A few dressed operators in place of all of T1 and T2: 10 electrons in 8 orbitals of the molecule ClC1N=[SiH]1

The molecule CH₂ClNSi (SMILES ClC1N=[SiH]1). Bond lengths in Å: N–Si 1.64; C–Si 1.85; Si–H6 1.43. We keep 10 electrons in 8 localized RHF/6-31G orbitals, and freeze the other 36. Filled in the mean field: 1 = σ(Si–H6), 2 = sp(N), 3 = σ(C–Si), 4 = p(Cl), 5 = π(N–Si). Empty: 6 = π*(N–Si), 7 = σ*(C–Si), 8 = σ*(Si–H6).

H = Σ h_pq E_pq + ½ Σ (pq|rs)(E_pq E_rs − δ_qr E_ps), where E_pq = a_p†a_q + b_p†b_q, and a and b annihilate up and down electrons. Our bounds are for this finite model, defined by these rounded integrals, with h_pq = h_qp, (pq|rs) = (qp|rs) = (rs|pq) and all others zero. Repulsion integrals under 10 were replaced by their mean field. All energies are in millihartree.
h11 = −2884, h22 = −3486, h33 = −3259, h44 = −2428, h55 = −3197, h66 = −2785, h77 = −2591, h88 = −2230, h12 = 12, h13 = −67, h14 = −2, h15 = 2, h17 = 75, h18 = −147, h23 = 66, h24 = 2, h27 = −56, h28 = −37, h34 = 50, h35 = 9, h37 = −77, h38 = 25, h45 = 3, h46 = −18, h47 = 24, h48 = −21, h56 = −314, h57 = −25, h67 = −14, h68 = −7, h78 = 160
(11|11) = 563, (11|22) = 181, (11|33) = 263, (11|44) = 137, (11|55) = 234, (11|66) = 301, (11|77) = 295, (11|88) = 534, (22|22) = 751, (22|33) = 253, (22|44) = 176, (22|55) = 480, (22|66) = 377, (22|77) = 250, (22|88) = 196, (33|33) = 561, (33|44) = 232, (33|55) = 300, (33|66) = 300, (33|77) = 459, (33|88) = 270, (44|44) = 522, (44|55) = 183, (44|66) = 171, (44|77) = 210, (44|88) = 141, (55|55) = 450, (55|66) = 379, (55|77) = 296, (55|88) = 245, (66|66) = 374, (66|77) = 305, (66|88) = 299, (77|77) = 421, (77|88) = 295, (88|88) = 548
(16|16) = 27, (17|17) = 23, (18|18) = 132, (25|25) = 57, (26|26) = 38, (36|36) = 11, (37|37) = 113, (38|38) = 13, (56|56) = 118, (67|67) = 15, (68|68) = 21, (78|78) = 20
(11|12) = 11, (11|17) = 13, (11|18) = −66, (11|28) = −13, (11|37) = −60, (11|38) = 32, (11|47) = −12, (11|48) = 11, (11|56) = −65, (11|78) = 11, (22|12) = −12, (22|18) = 23, (22|27) = 26, (22|28) = 32, (22|37) = 15, (22|38) = −15, (22|56) = 184, (22|57) = 12, (33|13) = 15, (33|17) = −38, (33|18) = 38, (33|23) = −19, (33|37) = 82, (33|38) = −21, (33|47) = −13, (33|56) = −11, (33|78) = −36, (44|17) = −11, (44|18) = 11, (44|37) = 36, (44|46) = 18, (44|47) = 25, (44|56) = 12, (44|78) = −12, (55|18) = 35, (55|27) = 15, (55|28) = 15, (55|38) = −12, (55|56) = 105, (66|18) = 42, (66|37) = −27, (66|47) = −10, (66|56) = 31, (77|17) = −20, (77|18) = 41, (77|23) = −14, (77|37) = 50, (77|38) = −13, (77|47) = −13, (77|56) = −17, (77|78) = −18, (88|12) = 10, (88|18) = −95, (88|28) = −12, (88|37) = −51, (88|38) = 30, (88|47) = −11, (88|48) = 11, (88|56) = −54, (88|78) = 12
(13|17) = −12, (13|18) = 14, (13|37) = −11, (13|78) = −10, (15|16) = −15, (15|68) = −12, (16|58) = −11, (16|68) = 22, (17|78) = 19, (18|37) = −11, (18|38) = −12, (18|56) = −11, (25|26) = 45, (28|56) = 13, (36|67) = −12, (37|38) = −24, (37|56) = 30, (37|78) = −10, (38|56) = −11, (58|68) = −10

Can we bound the energy E of the lowest singlet to within 0.5 with a few well-chosen sums of cubic operators? The variational 2-RDM (two-electron reduced density matrix) lower bound, or bootstrap, is a semidefinite program. Its unknowns are the one- and two-body moments (expectation values), and it minimizes ⟨H⟩ under conditions that the true state meets. The moments that it finds, the minimizer, need not be those of any state. They can be taken real, and averaged over spin rotations. We start with the sum rules ⟨N⟩ = 10, ⟨E_pq N⟩ = 10⟨E_pq⟩ and ⟨S²⟩ = 0, and with ⟨O†O⟩ ≥ 0 for every O that removes two electrons (the P condition), adds two (Q) or moves one (G). The three-index conditions T1 and T2 are large, so we impose them only on a few chosen operators, such as eigenvectors of their matrices at the current minimizer. Each can give a separate inequality, or a row of a small matrix, which covers their combinations too. At each step we try further conditions, shortlist them by their results, and from that list keep the cheapest that meets the target, or else the cheapest that gains at least nine tenths as much as the best.

For orbital 1, say, α1 = a1†a1, β1 = b1†b1, α1′ = 1 − α1, n1 = E11, m1 = 2 − n1, S1 is its spin, and z1 projects on zero occupation. A configuration lists the number of electrons in each orbital. The upper bound comes from a truncated configuration-interaction (CI) trial state, here multireference CISD (up to two electrons moved from 22222000, 22220200 or 22022020), at −18077.36. Its main configurations, with their weights rounded down, are 22222000 92.2%, 22220200 4.6%, 22022020 0.93%, 02222002 0.81%, 22221100 0.47%, 22121110 0.17%. We build several such states with the help of full CI, which is affordable here, and pick one with a small error. Full CI also guides the search, by showing how much is left to gain. Numbers are computed in floating point unless they are called proved. Proved bounds are rounded outwards. Unproved energies and gains can be off by 1 in their last digit, as we round them so that they add up. Working uses the printed numbers, an expectation value given without working uses the unrounded moments, and a 0 may be a small number rounded.

Step 1. P, Q and G give −18081.80, which leaves a gap of 4.44. We show a few of the moments, rounded, in units of 10⁻⁴. We mostly pick ones that differ a lot from the trial state's, or that a test below depends on.
moment | meaning | trial state | minimizer
z1 | σ(Si–H6) empty | 91 | 119
m1m5 | holes in σ(Si–H6) times holes in π(N–Si) | 32 | 188
m1n6 | holes in σ(Si–H6) times electrons in π*(N–Si) | 43 | 248
n6n7 | electrons in π*(N–Si) times electrons in σ*(C–Si) | 45 | 212
E65² | a pair from π(N–Si) to π*(N–Si) | −4224 | −4328
E81² | a pair from σ(Si–H6) to σ*(Si–H6) | −1835 | −1989
E51E86 | electrons from σ(Si–H6) to π(N–Si) and from π*(N–Si) to σ*(Si–H6) | 213 | 367
Against the trial state, the minimizer changes the terms of H that move no electrons by +6.8. Among the others, it saves most on moving a pair from σ(Si–H6) to σ*(Si–H6) (−2.0), then a pair from π(N–Si) to π*(N–Si) (−1.2), then two electrons from σ(Si–H6) and π(N–Si) to π*(N–Si) and σ*(Si–H6) (−1.0).
With K = n6 + n7 + n8 electrons excited, ⟨K(K − 1)⟩/⟨K⟩ would be 1 for double excitations alone. It is 1.03 in the trial state and 1.43 in the minimizer, whose excitations come in larger bunches.

Erdahl's T1 condition is ⟨O†O + OO†⟩ ≥ 0 for any sum O of products of three annihilators. The three-body terms cancel. T2 is like T1, but for products of a creator followed by two annihilators.
We count one eigenvector for each spin multiplet, and mark the quartets with a star. T1's lowest eigenvalues are −62, −45, −40, −40, −35, −32, −30, −28, −25, −23, −22, −20*. T2's lowest eigenvalues are −89, −85, −80, −72, −67, −66, −64, −63, −60, −57, −55, −52. The lowest eigenvector of T2 begins 0.41 a6†a6b5 + 0.31 b6†b6b5 + 0.30 a5†b5a5 − 0.26 a6†b6a6 + 0.23 a5†b6a6. These terms carry 47% of its weight, and on their own give ⟨O†O + OO†⟩ = 710, so the small terms are what makes it negative.

To find the numbered tests, we scan thousands of simple three-index inequalities at the minimizer, and pick a few that it breaks, favouring short ones with a large estimated gain.

(1) This tests the amplitude for moving two electrons from σ(Si–H6) and π*(N–Si) to π(N–Si) and σ*(Si–H6) with the T2 operators u = b1†a1a8, v = b1†a5a6 and w = b5†a1a6, writing (u,v) for ⟨u†v + vu†⟩.
(u,u) = ⟨α1β1′α8 + α1′β1α8′⟩ = ⟨α1′ − α1′β1′ − α1′α8 + β1′α8⟩ = 121 − 119 − 114 + 116 = 4
(v,v) = ⟨β1′α5α6 + β1α5′α6′⟩ = ⟨α5′ − β1′α5′ + β1′α6 − α5′α6⟩ = 554 − 50 + 63 − 553 = 14
(w,w) = ⟨α1β5′α6 + α1′β5α6′⟩ = ⟨α1′ − α1′β5′ − α1′α6 + β5′α6⟩ = 121 − 50 − 61 + 515 = 525
(u,v) = ⟨a1†a8†a6a5⟩ = 2
(u,w) = ⟨−a8†b5†b1a6⟩ = −113
(v,w) = ⟨−a5†b5†b1a1⟩ = −46
For O = 5u + v + w, (O,O) = 25(4) + 14 + 525 + 10(2) + 10(−113) + 2(−46) = −563, which is impossible. The trial state gives 139. Mixing in 563/702 ≈ 80% of the trial state would repair it, so alone it can close at most that much of the gap.

T2′ extends T2 by letting each of its two squares add its own single annihilators, on any of the same orbitals, to O. Three sets in braces give the orbitals for each of O's three factors. Eigenvectors halfway to the trial state are taken at the mean of its moments and the minimizer's. Hastings's perturbative operators are [T, a_p] for empty p and [T†, a_p] for filled p, where T = ½ Σ (pi|qj) E_pi E_qj/(ε_i + ε_j − ε_p − ε_q), over filled i, j and empty p, q, has the double excitations of first-order perturbation theory, and ε is the diagonal of the Fock matrix.
A condition's cost is its number of Lagrange multipliers: one for an equation or inequality, and r(r + 1)/2 for each spin block with r rows, which makes 6304 for P, Q and G. Its gain is the rise in the bound when we add it and solve again.
To search for good orbitals for a type of condition, we estimate the gains of many choices, solve with up to three of the most promising, and list the best. Other candidates may just take the orbitals of a numbered test. In all we solve with 13 conditions, and list 12.
condition | cost | gain
(1) alone | 1 | 0.82
10 lowest T1 eigenvectors as separate inequalities | 10 | 0.95
10 lowest T2 eigenvectors as separate inequalities | 10 | 1.25
20 lowest T1 eigenvectors as separate inequalities | 20 | 1.06
20 lowest T2 eigenvectors as separate inequalities | 20 | 1.28
10 lowest T1 eigenvectors halfway to the trial state as one matrix | 46 | 1.23
10 lowest T1 eigenvectors as one matrix | 55 | 1.24
10 lowest T2 eigenvectors as one matrix | 55 | 1.48
10 lowest T2 eigenvectors halfway to the trial state as one matrix | 55 | 1.83
T2 on {1,5,8}†{1}{3,6,8} | 216 | 1.03
T2′ on the perturbative operators | 276 | 0.40
T2′ on the commutators [H, a_p] | 300 | 0.00
We keep the 10 lowest T2 eigenvectors halfway to the trial state as one matrix, and the gap falls to 2.61.

Step 2.
moment | meaning | trial state | minimizer
z1 | σ(Si–H6) empty | 91 | 103
m1m3 | holes in σ(Si–H6) times holes in σ(C–Si) | 8 | 94
n6n8 | electrons in π*(N–Si) times electrons in σ*(Si–H6) | 41 | 152
E65 | an electron from π(N–Si) to π*(N–Si) | −718 | −779
E31m5 | an electron from σ(Si–H6) to σ(C–Si), times holes in π(N–Si) | 3 | −26
⟨K(K − 1)⟩/⟨K⟩ is 1.29, against 1.03 in the trial state.

T1's lowest eigenvalues are −32, −31, −28, −26, −24, −19, −17, −17, −16, −13, −11*, −11. T2's lowest eigenvalues are −50, −49, −48, −44, −38, −37, −36, −35, −35, −33, −32, −32*.

(2) This tests the amplitude for moving an electron from σ(Si–H6) to σ(C–Si) with the T2 operators u = b1†a1a5 and v = b1†a3a5.
(u,u) = ⟨α1β1′α5 + α1′β1α5′⟩ = ⟨β1′ − α1′β1′ + α1′α5′ − β1′α5′⟩ = 107 − 103 + 11 − 18 = −3, which is already impossible
(v,v) = ⟨β1′α3α5 + β1α3′α5′⟩ = ⟨β1′ − β1′α3′ − β1′α5′ + α3′α5′⟩ = 107 − 23 − 18 + 21 = 87
(u,v) = ⟨a3†a1β1′ − a3†a1α5′⟩ = 10 − (−6) = 16
For O = 8u − v, (O,O) = 64(−3) + 87 − 16(16) = −361, which is impossible. The trial state gives 196.

We solve with 11 conditions, and list 10.
condition | cost | gain
lowest T1 eigenvector | 1 | 0.15
lowest T2 eigenvector | 1 | 0.14
(2) with any coefficients | 3 | 0.03
10 lowest T1 eigenvectors as separate inequalities | 10 | 0.25
10 lowest T2 eigenvectors as separate inequalities | 10 | 0.31
20 lowest T1 eigenvectors as separate inequalities | 20 | 0.27
10 lowest T1 eigenvectors as one matrix | 55 | 0.38
10 lowest T2 eigenvectors as one matrix | 55 | 0.40
10 lowest T2 eigenvectors in one matrix with those kept | 210 | 0.48
T2 on {1,8}†{1,8}{1,5,6} | 308 | 0.07
We keep the 10 lowest T2 eigenvectors in one matrix with those kept, and the gap falls to 2.13.

Step 3.
moment | meaning | trial state | minimizer
m5 | holes in π(N–Si) | 1039 | 1087
n6 | electrons in π*(N–Si) | 1059 | 1117
m1n8 | holes in σ(Si–H6) times electrons in σ*(Si–H6) | 367 | 393
E65 | an electron from π(N–Si) to π*(N–Si) | −718 | −791
E87² | a pair from σ*(C–Si) to σ*(Si–H6) | 44 | 66

T1's lowest eigenvalues are −12, −11, −9.8, −8.9, −8.4, −7.2, −6.7, −6.6, −5.6, −5.4, −5.3*, −4.7. T2's lowest eigenvalues are −17, −16, −15, −15, −14, −14, −14, −13, −12, −12, −12, −12.

(3) This tests the amplitude for moving a pair from σ*(C–Si) to σ*(Si–H6) with the T1 operators u = a1a8b8, v = a5a6b8 and w = a1a7b7.
(u,u) = ⟨α1α8β8 + α1′α8′β8′⟩ = ⟨α1′ − α1′α8 − α1′β8 + α8β8⟩ = 104 − 97 − 99 + 95 = 3
(v,v) = ⟨α5α6β8 + α5′α6′β8′⟩ = ⟨α5′ − α5′α6 − α5′β8 + α6β8⟩ = 544 − 540 − 11 + 18 = 11
(w,w) = ⟨α1α7β7 + α1′α7′β7′⟩ = ⟨α1′ − α1′α7 − α1′β7 + α7β7⟩ = 104 − 10 − 11 + 111 = 194
(u,v) = ⟨a1†a8†a6a5⟩ = 4
(u,w) = ⟨a8†b8†b7a7⟩ = 33
(v,w) = 0
For O = 6u − 2v − w, (O,O) = 36(3) + 4(11) + 194 − 24(4) − 12(33) + 4(0) = −146, which is impossible. The trial state gives 141.

condition | cost | gain
(3) with any coefficients | 6 | 0.05
10 lowest T1 eigenvectors as separate inequalities | 10 | 0.21
10 lowest T2 eigenvectors as separate inequalities | 10 | 0.26
10 lowest T1 eigenvectors halfway to the trial state as one matrix | 46 | 0.31
10 lowest T1 eigenvectors as one matrix | 55 | 0.32
10 lowest T2 eigenvectors as one matrix | 55 | 0.33
10 lowest T2 eigenvectors halfway to the trial state as one matrix | 55 | 0.44
20 lowest T1 eigenvectors as one matrix | 146 | 0.44
T1 on {1}{1,2,7,8}{1,3,7,8} | 192 | 0.10
T2′ on the commutators [H, a_p] | 300 | 0.00
10 lowest T2 eigenvectors in one matrix with those kept | 465 | 0.45
We keep the 10 lowest T2 eigenvectors halfway to the trial state as one matrix, and the gap falls to 1.69.

Step 4. The unit is now 10⁻⁵.
moment | meaning | trial state | minimizer
m5 | holes in π(N–Si) | 10386 | 10981
n6 | electrons in π*(N–Si) | 10589 | 11274
z1 | σ(Si–H6) empty | 912 | 981
E65² | a pair from π(N–Si) to π*(N–Si) | −42236 | −43053
E81E13 | electrons from σ(Si–H6) to σ*(Si–H6) and from σ(C–Si) to σ(Si–H6) | 10 | −81
Against the trial state, the minimizer changes the terms of H that move no electrons by +3.48. Among the others, it saves most on moving a pair from π(N–Si) to π*(N–Si) (−0.96), then an electron from π(N–Si) to π*(N–Si) (−0.95), then a pair from σ(Si–H6) to σ*(Si–H6) (−0.69).

T1's lowest eigenvalues are −109, −98, −92, −85, −81, −59, −57, −55*, −53, −46, −40, −35*. T2's lowest eigenvalues are −182, −169, −157, −147, −142, −137, −132, −129, −123, −120*, −119, −115. The lowest eigenvector of T2 begins 0.44 a6†a7b3 + 0.35 b6†b7b3 − 0.23 a7†b7a6 − 0.21 a1†a7b3 − 0.21 b1†b7b3. These terms carry 46% of its weight, and on their own give ⟨O†O + OO†⟩ = 32.

(4) This tests the amplitude for moving two electrons from σ(Si–H6) and π*(N–Si) to π(N–Si) and σ*(Si–H6) with the T2 operators u = b1†a1a8, v = b1†a1a3 and w = b5†a1a6.
(u,u) = ⟨α1β1′α8 + α1′β1α8′⟩ = ⟨α1′ − α1′β1′ − α1′α8 + β1′α8⟩ = 1031 − 981 − 960 + 960 = 50
(v,v) = ⟨α1β1′α3 + α1′β1α3′⟩ = ⟨β1′ − α1′β1′ + α1′α3′ − β1′α3′⟩ = 1031 − 981 + 95 − 111 = 34
(w,w) = ⟨α1β5′α6 + α1′β5α6′⟩ = ⟨α1′ − α1′β5′ − α1′α6 + β5′α6⟩ = 1031 − 105 − 172 + 5037 = 5791
(u,v) = ⟨−a8†a3α1′ + a8†a3β1′⟩ = −(−7) + 27 = 34
(u,w) = ⟨−a8†b5†b1a6⟩ = −565
(v,w) = ⟨−a6†b1†b5a3⟩ = −20
For O = 9u − 5v + w, (O,O) = 81(50) + 25(34) + 5791 − 90(34) + 18(−565) − 10(−20) = −2339, which is impossible. The trial state gives 5017. So alone it can close at most 2339/7356 ≈ 32% of the gap.

condition | cost | gain
lowest T1 eigenvector | 1 | 0.03
(4) alone | 1 | 0.01
10 lowest T1 eigenvectors as separate inequalities | 10 | 0.15
10 lowest T2 eigenvectors as separate inequalities | 10 | 0.18
20 lowest T1 eigenvectors as separate inequalities | 20 | 0.16
20 lowest T2 eigenvectors as separate inequalities | 20 | 0.22
10 lowest T1 eigenvectors as one matrix | 46 | 0.20
10 lowest T2 eigenvectors as one matrix | 46 | 0.24
T1 on {1,7}{1,7,8}{3,7,8} | 146 | 0.05
10 lowest T2 eigenvectors in one matrix with those kept | 781 | 0.50
We keep the 10 lowest T2 eigenvectors in one matrix with those kept, and the gap falls to 1.19.

Step 5. The unit is now 10⁻⁴.
moment | meaning | trial state | minimizer
n6 | electrons in π*(N–Si) | 1059 | 1083
m1n6 | holes in σ(Si–H6) times electrons in π*(N–Si) | 43 | 64
S5·S6 | spin correlation of π(N–Si) and π*(N–Si) | −50 | −58
E81² | a pair from σ(Si–H6) to σ*(Si–H6) | −1835 | −1883
E73E65 | electrons from σ(C–Si) to σ*(C–Si) and from π(N–Si) to π*(N–Si) | −811 | −899

T1's lowest eigenvalues are −5.9, −5.4, −4.2, −3.9, −3.5, −3.0, −2.9, −2.6, −2.2, −2.2*, −1.7, −1.7*. T2's lowest eigenvalues are −8.7, −8.5, −8.2, −8.1, −7.6, −7.3, −7.0, −6.8, −6.3, −6.1, −5.9, −5.6. The lowest eigenvector of T2 begins 0.22 a7†b7a6 + 0.22 b6†b7b3 + 0.22 b1†b8b1 + 0.21 a1†b8a1 + 0.20 a6†a7b3. These terms carry 23% of its weight, and on their own give ⟨O†O + OO†⟩ = 1831.

We solve with 10 conditions, and list 9.
condition | cost | gain
lowest T1 eigenvector | 1 | 0.04
lowest T2 eigenvector | 1 | 0.07
10 lowest T1 eigenvectors as separate inequalities | 10 | 0.08
10 lowest T2 eigenvectors as separate inequalities | 10 | 0.12
10 lowest T1 eigenvectors as one matrix | 46 | 0.11
10 lowest T1 eigenvectors halfway to the trial state as one matrix | 46 | 0.13
10 lowest T2 eigenvectors as one matrix | 55 | 0.14
T2 on {5,6}†{3,7}{3,7,8} | 157 | 0.00
10 lowest T2 eigenvectors in one matrix with those kept | 1226 | 0.27
We keep the 10 lowest T2 eigenvectors in one matrix with those kept, and the gap falls to 0.92.

Step 6.
moment | meaning | trial state | minimizer
n7 | electrons in σ*(C–Si) | 243 | 254
m1n6 | holes in σ(Si–H6) times electrons in π*(N–Si) | 43 | 61
n6n8 | electrons in π*(N–Si) times electrons in σ*(Si–H6) | 41 | 59
E81² | a pair from σ(Si–H6) to σ*(Si–H6) | −1835 | −1877
E63E75 | electrons from σ(C–Si) to π*(N–Si) and from π(N–Si) to σ*(C–Si) | 382 | 468

T1's lowest eigenvalues are −3.4, −3.0, −2.5, −2.2, −2.0, −1.7, −1.5, −1.1, −1.0*, −0.8, −0.6, −0.5. T2's lowest eigenvalues are −4.7, −4.4, −4.4, −4.2, −3.9, −3.7, −3.7, −3.5, −3.4, −3.3*, −3.2, −3.1. The lowest eigenvector of T2 begins 0.37 a3†a5b3 − 0.26 a3†a6b3 + 0.20 b3†b5b3 − 0.17 a3†b5a3 + 0.16 a5†a7b3. These terms carry 30% of its weight, and on their own give ⟨O†O + OO†⟩ = 13.

We solve with 10 conditions, and list 9.
condition | cost | gain
lowest T1 eigenvector | 1 | 0.02
10 lowest T1 eigenvectors as separate inequalities | 10 | 0.03
10 lowest T2 eigenvectors as separate inequalities | 10 | 0.05
20 lowest T2 eigenvectors as separate inequalities | 20 | 0.06
7 lowest T1 eigenvectors halfway to the trial state as one matrix | 28 | 0.06
10 lowest T1 eigenvectors as one matrix | 46 | 0.05
10 lowest T2 eigenvectors as one matrix | 46 | 0.07
T1 on {7,8}{1,2,3}{1,2,8} | 370 | 0.00
10 lowest T2 eigenvectors in one matrix with those kept | 1714 | 0.14
We keep the 10 lowest T2 eigenvectors in one matrix with those kept, and the gap falls to 0.78.

We stop here, at our limit of six steps.

These six additions cost 4041, and fall short of the target. Leaving out each addition in turn would lose 0.00, 0.00, 0.00, 0.00, 0.00 and 0.14. For comparison, P, Q and G would leave 1.35 with all of T1 at a cost of 15792, or 0.34 with all of T2′ at a cost of 164856.

For the conditions that we kept, the Lagrange multipliers write H as a constant plus terms with nonnegative expectation values (a sum-of-squares certificate, too long to print). Rounding them and the trial state, checking in exact arithmetic and rounding the result outwards proves −18078.15 ≤ E ≤ −18077.36.
Evaluating the certificate in the trial state shows where the remaining gap is, rounded so as to add up: 0.06 in P, 0.10 in Q, 0.21 in G, 0.01 in step 5's addition and 0.40 in step 6's addition. The other conditions have under 0.01 each. Full CI gives −18077.62, so 0.26 of the gap is the trial state's own error.